The mixture A₅B₄C in a three-dimensional trap, with Gaussian forces

Five bosons A of mass 4, four bosons B of mass 1 and one particle C of mass 2 move in ℝ³, each with p²/2m + ½mx² (ħ = ω = 1). A pair at distance r has V = −exp(−r²) for AA, V = −2 exp(−r²) for AB, V = −exp(−r²) for AC, V = 0 for BB and V = −0.5 exp(−r²) for BC. E is the ground-state energy.

Bounds, including those on the pairs' levels, are rounded outwards (lower ones down, upper ones up). The gap and percentages come from the printed numbers.

The total mass is 20 + 4 + 2 = 26. Post's identity makes H − 3/2 a sum of pair terms ½wp² + ½kr² + V, with k = mm′/26 and w = (m + m′)²/(26mm′). Bazley's projection certifies their levels.
pair | number | k | w | √(wk) | first order | level ≥
AA | 10 | 8/13 | 2/13 | 0.30769 | 0.4615 − 0.5443 | −0.1533
AB | 20 | 2/13 | 25/104 | 0.1923 | 0.2885 − 0.5926 | −0.7262
AC | 5 | 4/13 | 9/52 | 0.2308 | 0.3462 − 0.4320 | −0.1905
BB | 6 | 1/26 | 2/13 | 0.07692 | 0.1154 + 0 | 0.1153
BC | 4 | 1/13 | 9/52 | 0.1154 | 0.1731 − 0.1265 | −0.0042
So E ≥ 1.5 − 10 × 0.1533 − 20 × 0.7262 − 5 × 0.1905 + 6 × 0.1153 − 4 × 0.0042 = −14.8345.

The internal kinetic energy of A₅ and B₄ can be reshared, since any normalized mix of pᵢ − P/N, pⱼ − P′/N′ and two species' relative momentum is conjugate to r, with P and P′ their total momenta. A share s from N bosons of total mass M gives like pairs w = 4s/M, and n unlike pairs √w = Σ√(s(N − 1)²/Mn) + √((M + M′)²/26MM′n). A gives 0.522 (was 10/13) to AA, 0.408 (was 2/13) to AB and 0.07 (was 1/13) to AC; B gives 0.941 (was 10/13) to AB, 0.017 (was 2/13) to BB and 0.042 (was 1/13) to BC (0.54 s to optimize).
pair | w, rounded down | √(wk) | first order | level ≥
AA | 0.522 × 1/5 ≥ 0.10440 | 0.25347 | 0.3802 − 0.5961 | −0.2882
AB | [√(0.408 × 1/25) + √(0.941 × 9/80) + √(9/650)]² ≥ 0.32579 | 0.22388 | 0.3358 − 0.5199 | −0.5614
AC | [√(0.07 × 4/25) + √(121/1300)]² ≥ 0.16885 | 0.2279 | 0.3419 − 0.4354 | −0.1988
BB | 0.017 × 1 ≥ 0.017000 | 0.02557 | 0.0384 + 0 | 0.0383
BC | [√(0.042 × 9/16) + √(9/208)]² ≥ 0.13083 | 0.1003 | 0.1505 − 0.1430 | −0.0525
Now E ≥ 1.5 − 10 × 0.2882 − 20 × 0.5614 − 5 × 0.1988 + 6 × 0.0383 − 4 × 0.0525 = −13.5842.

From above take exp(−½Σar²), with a = 1.1 for AA, 0.53 for AB, 0.62 for AC, 0.068 for BB and 0.17 for BC. A pair has ⟨r²⟩ = (3/2)R and ⟨exp(−r²)⟩ = (1 + R)^(−3/2), where R is its resistance in a network of conductances a. Modes within A have stiffness 5 × 1.1 + 4 × 0.53 + 1 × 0.62 = 8.24 and within B have stiffness 5 × 0.53 + 4 × 0.068 + 1 × 0.17 = 3.092. Energies are rounded up.
pair | R | (3/4)a(1/m + 1/m′) | (3/4)kR | ⟨V⟩ | all such pairs
AA | 2/8.24 ≈ 0.24272 | 0.41250 | 0.11203 | −0.72183 | −1.97300
AB | (4/5)/8.24 + (3/4)/3.092 + 1/11.158 ≈ 0.42927 | 0.49688 | 0.04954 | −1.17046 | −12.48080
AC | (4/5)/8.24 + 1/3.739 ≈ 0.36454 | 0.34875 | 0.08413 | −0.62736 | −0.97240
BB | 2/3.092 ≈ 0.6468 | 0.10200 | 0.01866 | 0 | 0.72396
BC | (3/4)/3.092 + 1/3.0785 ≈ 0.5674 | 0.19125 | 0.03274 | −0.25480 | −0.12324
With the centre of mass, E ≤ −13.3254.

So −13.5842 ≤ E ≤ −13.3254. The gap 0.2588 is 0.74% of the trial state's Σ|⟨V⟩| = 34.8, and resharing closed 83% of Post's. Gaussians of the unrounded widths overshoot the reshared levels by totals of 0.0100 for AA, 0.1936 for AB, 0.0148 for AC, 0.0004 for BB and 0.0135 for BC, leaving 0.0265 for the trial state's extra kinetic energy and rounding. Without the trap this state has internal energy −17.600 or less, so some of the atoms bind by themselves.

Changing only AB gives:
V for AB | A's share to AB | Post | reshared | upper
2 exp(−r²) | 0.038 | 10.839 | 11.248 | 14.234
−exp(−r²) | 0.236 | −2.975 | −2.679 | −2.484
−4 exp(−r²) | 0.614 | −42.883 | −39.229 | −38.909